Is there a gap in a four-state chain with the moves 02 ↔ 11 and 03 ↔ 12?

Each site of an infinite chain has the states |0⟩, |1⟩, |2⟩, |3⟩, and H = Σhᵢ, where hᵢ acts on 2 consecutive sites as 3P₁ + 2P₂ + P₃, with orthogonal projectors on
P₁: |02⟩ + |11⟩
P₂: |03⟩ − 2|12⟩
P₃: the span of |21⟩, |23⟩
Bound Δ, the infimum of the positive spectrum over all finite defects and domain walls between zero-energy states.

All bounds are rounded outwards (lower ones down, upper ones up). The percentage width comes from the printed bounds.

The moves conserve the count N(1) + 2N(2) + 3N(3). Up to period 3, the repeating patterns on which no term acts are 0, 2, 3, 01, 13, 001, 013 and 133.

Upper bounds. H maps a finite defect in such patterns only to other shapes and positions of it, and any positive level among these is at least Δ. A search of thousands of defects for low levels gave these examples:
- …000 2 000… and …000 11 000… form a closed class, which stays in place. On it 2H = [[3,3], [3,3]]. Here there is 1 zero mode, and the next level is 3.
- …000 333… and …000 12 333… form a closed class, which stays in place. On it 5H = [[2,−4], [−4,13]]. Here the lowest level is (15 − √185)/10 ≤ 0.1399.
- …000 31 222…, …000 121 222…, …000 303 222… and …000 1203 222… form a closed class, which stays in place. On it 5H = [[10,−4,−4,0], [−4,21,0,−4], [−4,0,4,−4], [0,−4,−4,10]]. Here the lowest level is at most 0.0302190, a root of 25x³ − 175x² + 270x − 8.

On 3 sites, h₁+h₂ splits the strings on which it acts into connected classes:
002 011 (and 2 more with this spectrum): [[3,3], [3,3]]/2, eigenvalues 0, 3
003 012 (and 3 more with this spectrum): [[2,−4], [−4,8]]/5, eigenvalues 0, 2
021 102 111: [[5,0,3], [0,3,3], [3,3,6]]/2, characteristic polynomial 4x³ − 28x² + 45x − 9, eigenvalues 0.233, 2.05, 4.72
022 103 112: [[15,0,15], [0,4,−8], [15,−8,31]]/10, characteristic polynomial x(5x² − 25x + 18), eigenvalues 0, (25 − √265)/10, (25 + √265)/10
023 113 (and 1 more with this spectrum): [[5,3], [3,3]]/2, characteristic polynomial 2x² − 8x + 3, eigenvalues (4 − √10)/2, (4 + √10)/2
031 121 (and 2 more with this spectrum): [[2,−4], [−4,13]]/5, characteristic polynomial 5x² − 15x + 2, eigenvalues (15 − √185)/10, (15 + √185)/10
210 (and 9 more with this spectrum): 1

Lower bounds. Let εₘ be the least nonzero level of m consecutive terms with open ends. Terms more than 1 apart commute, so their products are ≥ 0, and ‖h‖ ≤ 3. Squaring the block and adding its translates, as Knabe did, then gives Δ ≥ (mεₘ − 3)/(m − 1), which no length below makes positive. More flexibly, a semidefinite program makes Σᵢⱼhᵢhⱼ/(m − |i − j|) − γΣhᵢ/m + Y⊗1 − 1⊗Y ≥ 0 on the block, where Y acts on the excited states of m − 1 terms, within each class of strings that they connect. Over all translates Y cancels and only distant products are missing, so H² ≥ γH and Δ ≥ γ.
m | largest matrix | εₘ ≥ | in the class of | unknowns in Y | γ | seconds
2 | 3 | 0.1398 | 031 | 4 | fails (≈ −1.2) | 0.03
3 | 5 | 0.0302 | 0303 | 41 | fails (≈ −0.22) | 0.1
4 | 8 | 0.0302 | 00303 | 262 | fails (≈ −0.013) | 0.3
5 | 13 | 0.0302 | 000303 | 1432 | 0.0302189 | 8

What mattered at m = 5. Each version of that inequality is limited by a worst block state (uncertified), whose products at distance 0, 1, … add up to about the best γ, in units of its energy. With Y = 0 it has 2, 10, 40, 40, 8% of its energy on successive terms (averaged over degenerate states), whereas Y forces equal shares.
version | % of its energy in the leading parts of h | products by distance | γ
Y = 0 | P₃: 64, P₂: 33, P₁: 3 | 1.395, −1.854, 0.240, 0.007, ≈0 | none
no products beyond distance 1 | P₃: 64, P₂: 36 | 1.362, −1.820 | none
full | P₃: 75, P₂: 25 | 1.2466, −1.4612, 0.2448, ≈0, ≈0 | 0.0302189

So 0.0302189 ≤ Δ ≤ 0.0302190, a width of under 0.001% of the upper bound.